Quantum bond vibrations in a C₁₃H₉ skeleton with one four-membered ring, one six-membered ring and one seven-membered ring

In a Su–Schrieffer–Heeger model without Coulomb terms, 13 π electrons in all, each of spin ½, move on 13 carbon atoms, bonded along 1–2–3–4–5–6–7–8–9–10–11–12–13–8, 1–4, 3–9. The one-electron matrix h has −t on each of the 15 bonds, and each t is the coordinate of its own untruncated oscillator, with the potential (t − 1)²/κ and the quantum ω. In units of an unstrained bond's hopping, κ = 0.8 and ω = 0.1. Enclose the ground energy E, counted from the free oscillators' zero-point energy.

Bounds are rounded outwards (lower ones down, upper ones up), and both terms of a bond's energy are rounded so as to lower it. The tables' gaps come from the printed numbers.

At t = 1, det(x + h) = x(x − 1)(x + 1)(x¹⁰ − 14x⁸ + 68x⁶ − 136x⁴ − 2x³ + 101x² + 4x − 14). The occupied Hückel levels are −2.453, −1.983, −1.576, −1.195, −1.000, −0.392, 0, the last singly, which before rounding give −17.200. A Lewis structure that doubles 2–3, 4–5, 6–7, 8–13, 9–10, 11–12, at t = 1.8, gives E ≤ −6·2.8 = −16.8.

At any geometry the electrons' energy is at least −tr|X|, with X = h − μ, and tr|X| ≤ tr(A + XA⁻¹X)/2 for every matrix A > 0. That is quadratic in the t's, so H lies above a set of softened harmonic oscillators. For μ = 0 and a diagonal A, each atom adds −A/2. A bond gains −ct², with c the mean of 1/A on its two atoms, and its ground energy is −c/(1 − κc) + (ω/2)(√(1 − κc) − 1).
A = 2.3, as in McClelland's bound, gives E ≥ −13·1.15 − 15(0.6667 + 0.0097) = −25.096. Better, take A = 2.2 on the nine atoms with two bonds and 2.6 on the four atoms with three bonds:
six bonds of type 2–2: c = 5/11, 1 − κc = 7/11, energy −0.7143 − 0.0102
six bonds of type 2–3: c = 60/143, 1 − κc = 95/143, energy −0.6316 − 0.0093
three bonds of type 3–3: c = 5/13, 1 − κc = 9/13, energy −0.5556 − 0.0084
So E ≥ −(9·2.2 + 4·2.6)/2 − 6·0.7245 − 6·0.6409 − 3·0.564 = −24.9844.

From above, relaxing the bonds to t = 1 + κp, with p the bond order, moves the levels to −3.50, −2.88, −2.36, −1.75, −1.53, −0.77, 0.05, at an elastic cost of 4.206. From the unrounded levels, that determinant gives E ≤ −21.345, and mixing in states with one phonon and one electron–hole pair gives E ≤ −21.409 (20 ms). The tables give upper minus lower bound relative to the upper bound's gain over Hückel, here 4.209. The choice A = |X|, with μ at the Fermi level, makes the inequality exact at one geometry, but here μ lies on the half-filled level, so |X| is singular. The first two rows are worked above, and the last bound is a separate certificate with a full matrix A.
A | E ≥ | gap
a number | −25.096 | 88%
by number of bonds | −24.9844 | 85%
optimized (90 ms) | −21.873 | 11%

The optimized A leaves frequencies of 0.07, 0.50, 0.52, 0.55, 0.59, 0.62, 0.65, 0.68, 0.71, 0.73, 0.77, 0.79, 0.80, 0.82, 0.84 times ω. Against the determinant it loses 0.528, 49% of that in the potential's minimum and 51% in zero-point energy, while the phonon admixture gains 0.064. Uncertified:
bonds | relaxed t | mean t in the lower bound
1–2 | 1.61 | 1.56
1–4 | 1.26 | 1.29
2–3 | 1.35 | 1.37
3–4 | 1.25 | 1.25
3–9 | 1.46 | 1.41
4–5 | 1.64 | 1.59
5–6 | 1.37 | 1.40
6–7 | 1.64 | 1.61
7–8 | 1.36 | 1.37
8–9 | 1.40 | 1.41
8–13 | 1.48 | 1.47
9–10 | 1.43 | 1.44
10–11 | 1.58 | 1.57
11–12 | 1.47 | 1.48
12–13 | 1.56 | 1.56

one change | range of relaxed t | E ≥, optimized A | E ≤ | gap
ω = 0.03 | as above | −21.683 | −21.365 | 7.6%
ω = 0.3 | as above | −22.384 | −21.514 | 20%
ω = 0.5 | as above | −22.850 | −21.600 | 28%
ω = 1 | as above | −23.896 | −21.770 | 47%
κ = 0.1 | 1.03 to 1.07 | −17.827 | −17.723 | 20%
κ = 0.2 | 1.07 to 1.15 | −18.409 | −18.247 | 15%
κ = 0.3 | 1.10 to 1.23 | −18.986 | −18.771 | 14%
κ = 1.2 | 1.32 to 2.00 | −24.214 | −23.544 | 11%
κ = 1.5 | 1.35 to 2.29 | −25.982 | −25.163 | 10%